A sum of squares for two coupled anharmonic coordinates

(a) A particle in two dimensions has H = −∇² + V with V = 9x⁴ − x²y²/4 + y⁴/2 − x²/4 + 2xy (ħ²/2m = 1). E₀ is its lowest energy. Enclose E₀ between a sum of squares and a Gaussian.
(b) As in (a), with V = 9x⁴ − x²y²/4 + 2y⁴ − x²/4 + 2xy.
(c) As in (a), with V = 9x⁴ − x²y²/4 + 4y⁴ − x²/4 + 2xy.

Bounds are rounded outwards (lower ones down, upper ones up). Gaps and percentages come from the rounded numbers as printed.

(a) For any real vector field W, H = ΣAᵢ†Aᵢ + U with Aᵢ = ∂ᵢ + Wᵢ and U = V + div W − |W|². So E₀ ≥ min U.

W = (x, y) has div W = 2 and |W|² = x² + y², so
  U = 9x⁴ − x²y²/4 + y⁴/2 − 5x²/4 + 2xy − y² + 2
    = 9(x² − 5y²/72 − 1/8)² + (263/576)(y² − 405/263)² + (xy + 1/2)² + (x + y/2)² + 277/526
and E₀ ≥ 277/526 > 0.52.

W = (3x/2, y/2) has div W = 2 and |W|² = 9x²/4 + y²/4, so
  U = 9x⁴ − x²y²/4 + y⁴/2 − 5x²/2 + 2xy − y²/4 + 2
    = 9(x² − y²/8 − 5/36)² + (23/64)(y² − 18/23)² + 2(xy + 1/2)² + 229/207
and E₀ ≥ 229/207 > 1.10.

W = (7x/3 + y/3, x/3 + 2y/3) has div W = 3 and |W|² = 50x²/9 + 2xy + 5y²/9, so
  U = 9x⁴ − x²y²/4 + y⁴/2 − 209x²/36 − 5y²/9 + 3
    = 9(x² − y²/72 − 215/648)² + (287/576)(y² − 1655/2583)² + x²/6 + 9323/5166
and E₀ ≥ 9323/5166 > 1.80.

Upper bound. Let ψ² be Gaussian with covariance C = [[α, κ], [κ, β]] and mean 0, so that its kinetic energy is tr C⁻¹/4. Here ⟨V⟩ = 27α² − αβ/4 − κ²/2 + 3β²/2 − α/4 + 2κ. With α = 1/6, β = 1/2 and κ = 0, E₀ ≤ (3/2 + 1/2) + (3/4 − 1/48 + 3/8 − 1/24) = 49/16 < 3.07.

So 1.80 ≤ E₀ ≤ 3.07, a gap of 39% of the zero-point energy (3.22). Numerically (uncertified) E₀ ≈ 2.940. On the same scale the lower bounds 0.52, 1.10 and 1.80 miss it by 75%, 57% and 35%, and the upper by 4.0%.

(b) W = (x, y) has div W = 2 and |W|² = x² + y², so
  U = 9x⁴ − x²y²/4 + 2y⁴ − 5x²/4 + 2xy − y² + 2
    = 9(x² − 5y²/72 − 1/8)² + (1127/576)(y² − 27/49)² + x²y² + (x + y)² + 62/49
and E₀ ≥ 62/49 > 1.26.

W = (2x, y) has div W = 3 and |W|² = 4x² + y², so
  U = 9x⁴ − x²y²/4 + 2y⁴ − 17x²/4 + 2xy − y² + 3
    = 9(x² − 7y²/72 − 19/72)² + (1103/576)(y² − 565/1103)² + (3/2)(xy + 1/3)² + (1/2)(x + y)² + 5639/3309
and E₀ ≥ 5639/3309 > 1.70.

W = (2x + y/3, x/3 + y) has div W = 3 and |W|² = 37x²/9 + 2xy + 10y²/9, so
  U = 9x⁴ − x²y²/4 + 2y⁴ − 157x²/36 − 10y²/9 + 3
    = 9(x² − y²/72 − 83/324)² + (1151/576)(y² − 3046/10359)² + x²/4 + 7723/3453
and E₀ ≥ 7723/3453 > 2.23.

Upper bound. Here ⟨V⟩ = 27α² − αβ/4 − κ²/2 + 6β² − α/4 + 2κ. With α = 1/6, β = 1/3 and κ = −1/60, E₀ ≤ (300/199 + 150/199) + (3/4 − 101/7200 + 2/3 − 1/24 − 1/30) < 3.59.

So 2.23 ≤ E₀ ≤ 3.59, a gap of 38% of the zero-point energy (3.61). Numerically (uncertified) E₀ ≈ 3.462. On the same scale the lower bounds 1.26, 1.70 and 2.23 miss it by 61%, 49% and 34%, and the upper by 3.5%.

(c) W = (3x/2, 3y/2) has div W = 3 and |W|² = 9x²/4 + 9y²/4, so
  U = 9x⁴ − x²y²/4 + 4y⁴ − 5x²/2 + 2xy − 9y²/4 + 3
    = 9(x² − y²/24 − 7/36)² + (255/64)(y² − 326/765)² + x²y²/2 + (x + y)² + 8887/4590
and E₀ ≥ 8887/4590 > 1.93.

W = (2x + y/4, x/4 + 3y/2) has div W = 7/2 and |W|² = 65x²/16 + 7xy/4 + 37y²/16, so
  U = 9x⁴ − x²y²/4 + 4y⁴ − 69x²/16 + xy/4 − 37y²/16 + 7/2
    = 9(x² − y²/36 − 73/288)² + (575/144)(y² − 281/920)² + (1/4)(xy + 1/2)² + x²/4 + 7321/2944
and E₀ ≥ 7321/2944 > 2.48.

Upper bound. Here ⟨V⟩ = 27α² − αβ/4 − κ²/2 + 12β² − α/4 + 2κ. With α = 1/6, β = 1/4 and κ = −1/60, E₀ ≤ (225/149 + 150/149) + (3/4 − 19/1800 + 3/4 − 1/24 − 1/30) < 3.94.

So 2.48 ≤ E₀ ≤ 3.94, a gap of 37% of the zero-point energy (3.92). Numerically (uncertified) E₀ ≈ 3.819. On the same scale the lower bounds 1.93 and 2.48 miss it by 48% and 34%, and the upper by 3.1%.